Diamagnetism and the Landau bound combined

(a) A particle in the plane has H = Π² + V, where Π = p − A and ħ = 2m = 1. The field curl A is B = 6r, and V = r²/2. Enclose its lowest energy E₀ over all angular momenta.
(b) As in (a), with V = 2r².
(c) As in (a), with V = 3r².

Bounds are rounded outwards (lower ones down, upper ones up). Gaps and percentages come from the rounded numbers as printed.

(a) As [Π₁, Π₂] = iB, Π² − B is a square. By the diamagnetic inequality also Π² ≥ div W − W² for any radial field W, with div W = W′ + W/r. Mixing them in shares θ and 1 − θ gives H ≥ U = V + θB + (1 − θ)(div W − W²).

θ = 1 has U = r²/2 + 6r, and so E₀ ≥ 0.

θ = 0 with W = 2r/3 has
  U = r²/2 + (4/3 − 4r²/9) = r²/18 + 4/3
  U − 4/3 = r²/18 ≥ 0
so E₀ ≥ 4/3 > 1.33.

θ = 1/2 with W = r + 1 has
  U = r²/2 + (1/2)·6r + (1/2)(−r² − 2r + 1 + 1/r) = 2r + 1/2 + 1/(2r)
  r(U − 5/2) = 2r² − 2r + 1/2 = 2(r − 1/2)² ≥ 0
so E₀ ≥ 5/2 = 2.5.

Upper bound. Take A azimuthal, of size 2r². Radial states see the potential 4r⁴ + r²/2. The state ψ = e^(−ar²/2) has ⟨rⁿ⁺²⟩/⟨rⁿ⟩ = (n + 2)/(2a), and kinetic energy a. So ⟨H⟩ = a + 8/a² + 1/(2a), which has a minimum near a = 2.59, and a = 5/2 gives E₀ ≤ 5/2 + 32/25 + 1/5 = 199/50 = 3.98.

So 2.50 ≤ E₀ ≤ 3.98, a gap of 40% of ⟨Π²⟩ (3.73). Numerically (uncertified) E₀ ≈ 3.924. On the same scale the lower bounds 0.00, 1.33 and 2.50 miss it by 105%, 70% and 38%, and the upper by 1.5%.

(b) θ = 1 has U = 2r² + 6r, and so E₀ ≥ 0.

θ = 0 with W = 4r/3 has
  U = 2r² + (8/3 − 16r²/9) = 2r²/9 + 8/3
  U − 8/3 = 2r²/9 ≥ 0
so E₀ ≥ 8/3 > 2.66.

θ = 1/2 with W = 2r + 1/2 has
  U = 2r² + (1/2)·6r + (1/2)(−4r² − 2r + 15/4 + 1/(2r)) = 2r + 15/8 + 1/(4r)
  r(U − 13/4) = 2r² − 11r/8 + 1/4 = 2(r − 11/32)² + 7/512 ≥ 0
so E₀ ≥ 13/4 = 3.25.

Upper bound. Take A azimuthal, of size 2r². Radial states see the potential 4r⁴ + 2r². The state ψ = e^(−ar²/2) has ⟨rⁿ⁺²⟩/⟨rⁿ⟩ = (n + 2)/(2a), and kinetic energy a. So ⟨H⟩ = a + 8/a² + 2/a, which has a minimum near a = 2.78, and a = 3 gives E₀ ≤ 3 + 8/9 + 2/3 = 41/9 < 4.56.

So 3.25 ≤ E₀ ≤ 4.56, a gap of 35% of ⟨Π²⟩ (3.76). Numerically (uncertified) E₀ ≈ 4.498. On the same scale the lower bounds 0.00, 2.66 and 3.25 miss it by 120%, 49% and 33%, and the upper by 1.6%.

(c) θ = 1 has U = 3r² + 6r, and so E₀ ≥ 0.

θ = 0 with W = 5r/3 has
  U = 3r² + (10/3 − 25r²/9) = 2r²/9 + 10/3
  U − 10/3 = 2r²/9 ≥ 0
so E₀ ≥ 10/3 > 3.33.

θ = 1/3 with W = 2r + 1/3 has
  U = 3r² + (1/3)·6r + (2/3)(−4r² − 4r/3 + 35/9 + 1/(3r)) = r²/3 + 10r/9 + 70/27 + 2/(9r)
  r(U − 29/8) = r³/3 + 10r²/9 − 223r/216 + 2/9 = (r − 2/5)²(r/3 + 62/45) + 89r/5400 + 2/1125 ≥ 0
so E₀ ≥ 29/8 > 3.62.

Upper bound. Take A azimuthal, of size 2r². Radial states see the potential 4r⁴ + 3r². The state ψ = e^(−ar²/2) has ⟨rⁿ⁺²⟩/⟨rⁿ⟩ = (n + 2)/(2a), and kinetic energy a. So ⟨H⟩ = a + 8/a² + 3/a, which has a minimum near a = 2.91, and a = 3 gives E₀ ≤ 3 + 8/9 + 1 = 44/9 < 4.89.

So 3.62 ≤ E₀ ≤ 4.89, a gap of 33% of ⟨Π²⟩ (3.81). Numerically (uncertified) E₀ ≈ 4.856. On the same scale the lower bounds 0.00, 3.33 and 3.62 miss it by 127%, 40% and 32%, and the upper by 0.89%.